A renormalized lower bound for the XXZ chain in a transverse field

Each site n ∈ ℤ has a spin ½, with Pauli matrices Xₙ, Yₙ, Zₙ, and

H = Σₙ [YₙYₙ₊₁ + ZₙZₙ₊₁ + 1.5 XₙXₙ₊₁ − 0.5 Zₙ].

Bound the ground-state energy per site, e, by consistent marginals that a matrix-product tensor compresses.

Bounds are rounded outwards (lower ones down, upper ones up). Gaps come from the printed numbers.

Turning every second spin by π about z makes the summand −YₙYₙ₊₁ + ZₙZₙ₊₁ − 1.5 XₙXₙ₊₁ − 0.5 Zₙ, and all below is in that frame. Take the matrix-product state with A(↑) = [[8, 4], [−4, 1]] and A(↓) = [[−7, 4], [−4, 1]]. On the entries 11, 12, 22 of a symmetric M, its transfer map M → ΣAMAᵀ is [[113, 8, 32], [−4, −31, 8], [32, −16, 2]], with leading eigenvalue 121.52. Contracting with the left and right fixed points [[0.788, 0.010], [0.010, 0.212]] and [[0.788, −0.010], [−0.010, 0.212]] (shown rounded) gives ⟨YₙYₙ₊₁⟩ = 0.45745, ⟨ZₙZₙ₊₁⟩ = −0.44586, ⟨XₙXₙ₊₁⟩ = 0.74360 and ⟨Zₙ⟩ = 0.09280, so e ≤ −2.0651. Bond dimension χ = 48 gives e ≤ −2.1078. The best product state found has −1.5250, which puts the correlation energy at about 0.5828. Gaps to −2.1078, in brackets below, are fractions of that.

Minimizing the energy over density matrices of a window whose left and right marginals agree gives e ≥ −3.50001 on 2 sites (239%), −2.371 on 3 (45%), −2.352 on 4 (42%), −2.209 on 5 (17%), −2.202 on 6 (16%), −2.161 on 7 (9.1%) and −2.155 on 8 (8.1%), the last in 14 s.

Beyond six sites, keep only ω = (1⊗W⊗1)ρ(1⊗W⊗1)ᵀ, of side 4χ², where W sends the inner spins to the product of their matrices: ↑↑ → [[48, 36], [−36, −15]], ↑↓ → [[−72, 36], [24, −15]], ↓↑ → [[−72, −24], [−36, −15]], ↓↓ → [[33, −24], [24, −15]], and so on. If R and L multiply in one more spin's matrix on the right and on the left, the next length's ω′ ⪰ 0 has tr_right ω′ = (1⊗R)ω(1⊗R)ᵀ and tr_left ω′ = (L⊗1)ω(L⊗1)ᵀ. The state is also averaged over the rotation by π about z, which the six-site ρ must respect. The true state meets all these conditions whatever the tensor, so each entry below is a lower bound on e. A column ends when it stalls, closes the gap or reaches a preset length.

sites | side of ρ | the tensor above | a χ = 3 tensor with energy −2.095 | a χ = 4 tensor with energy −2.1038
8 | 256 | −2.158 (8.6%), 0.1 s | −2.155 (8.1%), 0.3 s | −2.155 (8.1%), 3 s
12 | 4096 | −2.148 (6.9%), 0.1 s | −2.130 (3.8%), 0.8 s | −2.128 (3.5%), 11 s
16 | 65536 | −2.148 (6.9%), 0.2 s | −2.123 (2.6%), 1 s | −2.120 (2.1%), 18 s
24 | 2²⁴ | not run | −2.120 (2.1%), 3 s | −2.1148 (1.2%), 45 s
32 | 2³² | not run | −2.120 (2.1%), 5 s | not run

Compression leaves a gap of 0.0070 at best in this table, 6.7 times smaller than the 0.0472 of eight full sites. A random χ = 2 tensor gives −2.159 (8.8%) on 12 sites. Altogether −2.1148 ≤ e ≤ −2.1078. The lower bound comes from the table's entry for 24 sites and χ = 4, and the upper from the state with χ = 48, by separate certificates that are not printed.

uncertified mean, in the turned frame | optimum on 24 sites, χ = 4 | a trial state of large χ
YₙYₙ₊₁ | 0.5285 | 0.5208
ZₙZₙ₊₁ | −0.5200 | −0.5127
XₙXₙ₊₁ | 0.6924 | 0.6974
Zₙ | 0.0553 | 0.0565